Seven quantum particles joined as a network of 8 bonds: bounds from springs

Seven distinguishable particles of mass 1, except that number 4 has mass 10, move in the three-dimensional continuum at zero total momentum. They are bonded along 14, 16, 17, 23, 26, 34, 35, 56, and H = Σpᵢ²/2mᵢ + Σ_bonds v(r), with ħ = 1. Bound the ground-state energy E for v = −1/√r and v = r.

Bounds are rounded outwards (lower ones down, upper ones up), and the constants in their formulas in the safe direction. Percentages come from the printed numbers.

If the kinetic energy is at least Σap², with each p conjugate to its bond, then E is at least the sum of the lowest levels e(a) of ap² + v. The naive split divides each particle's 1/2m equally among its bonds. Any springs kr²/2 on the bonds give a split that wastes nothing: if their ground state has ⟨r²⟩ = (3/2)D on a bond, then a = kD²/2 and p = Σₗ⟨rₗ·r⟩pₗ/⟨r²⟩ (optimized Hall–Post). In the tables D, a and e are rounded down in turn, and sums count each bond of a row. For k = 1 the normal modes' z = ω² solve (z − 2)(5z² − 21z + 8)(z³ − 8z² + 17z − 8) = 0, and are 0.424, 0.657, 2, 2.53, 3.78, 4.81, so Σω = ΣD ≈ 8.60.
bonds | naive a | D | a
14 | 1/6 + 1/40 = 23/120 | 0.80575 | 0.32461
16 | 1/6 + 1/6 = 1/3 | 1.12324 | 0.63083
17 | 1/6 + 1/2 = 2/3 | 1.31551 | 0.86528
23, 35 | 1/4 + 1/6 = 5/12 | 1.13468 | 0.64374
26, 56 | 1/4 + 1/6 = 5/12 | 1.14186 | 0.65192
34 | 1/6 + 1/40 = 23/120 | 0.80575 | 0.32461

For v = −1/√r, scaling gives e(a) ≥ −0.438042/a^(1/3). The best springs obey k ∝ 1/D^(5/4), solved by iteration (0.06 s) and rounded.
bond | naive e | e at k = 1 | tuned k | D | a | e
14 | −0.7598 | −0.6374 | 0.98 | 0.9011 | 0.3978 | −0.5957
16 | −0.6318 | −0.5108 | 0.51 | 1.5136 | 0.5842 | −0.5240
17 | −0.5015 | −0.4597 | 0.3 | 2.3061 | 0.7977 | −0.4724
23 (×2) | −0.5865 | −0.5074 | 0.48 | 1.5873 | 0.6046 | −0.5181
26 (×2) | −0.5865 | −0.5052 | 0.46 | 1.6544 | 0.6295 | −0.5112
34 | −0.7598 | −0.6374 | 1 | 0.8850 | 0.3916 | −0.5988
Summing over bonds gives E ≥ −4.9989 (naive), −4.2705 (k = 1) and −4.2495 (tuned k). Parabolas α + 0.0613 kr²/2 that touch v lie above it, so envelope theory gives Σα + (3/2)Σω ≤ −5.8287 + 9.4169 × √0.0613, and E ≤ −3.4971. A Gaussian with variances sD has ⟨H⟩ ≤ 2.3543/s − 6.2917/s^(1/4), so E ≤ −4.1251 at s = 1.71. Write it as exp(−ρ²/4s). Any function of this hyperradius ρ sees at most −0.52318∇² − 12.730/√ρ in 18 dimensions, the operator that reproduces those terms, so E ≤ −4.1477.
Thus −4.2495 ≤ E ≤ −4.1477. Relative to the best upper bound, the three splits fall short by 21%, 3.0% and 2.5%, and the envelope misses by 16%. Tuning the springs closes 17% of the gap left at k = 1.

For v = r, scaling gives e(a) ≥ 2.3381 a^(1/3). The best springs obey k ∝ 1/√D, solved by iteration (0.05 s) and rounded.
bond | naive e | e at k = 1 | tuned k | D | a | e
14 | 1.348 | 1.60688 | 1 | 0.83169 | 0.34585 | 1.64119
16 | 1.621 | 2.00524 | 0.82 | 1.22467 | 0.61492 | 1.98824
17 | 2.042 | 2.22800 | 0.74 | 1.51599 | 0.85034 | 2.21510
23 (×2) | 1.746 | 2.01883 | 0.82 | 1.24380 | 0.63428 | 2.00889
26 (×2) | 1.746 | 2.02734 | 0.81 | 1.26353 | 0.64658 | 2.02179
34 | 1.348 | 1.60688 | 1 | 0.82877 | 0.34342 | 1.63733
Summing over bonds gives E ≥ 13.343 (naive), 15.53934 (k = 1) and 15.54322 (tuned k). Parabolas α + 0.864 kr²/2 that touch v lie above it, so envelope theory gives Σα + (3/2)Σω ≤ 5.486 + 11.810 × √0.864, and E ≤ 16.464. A Gaussian with variances sD has ⟨H⟩ ≤ 2.9525/s + 13.786 √s, so E ≤ 15.588 at s = 0.568. Functions of its hyperradius see at most −0.65612∇² + 3.2949 ρ in 18 dimensions, so E ≤ 15.579.
Thus 15.54322 ≤ E ≤ 15.579. Relative to the best upper bound, the three splits fall short by 14%, 0.25% and 0.23%, and the envelope misses by 5.7%. Tuning the springs closes 10% of the gap left at k = 1.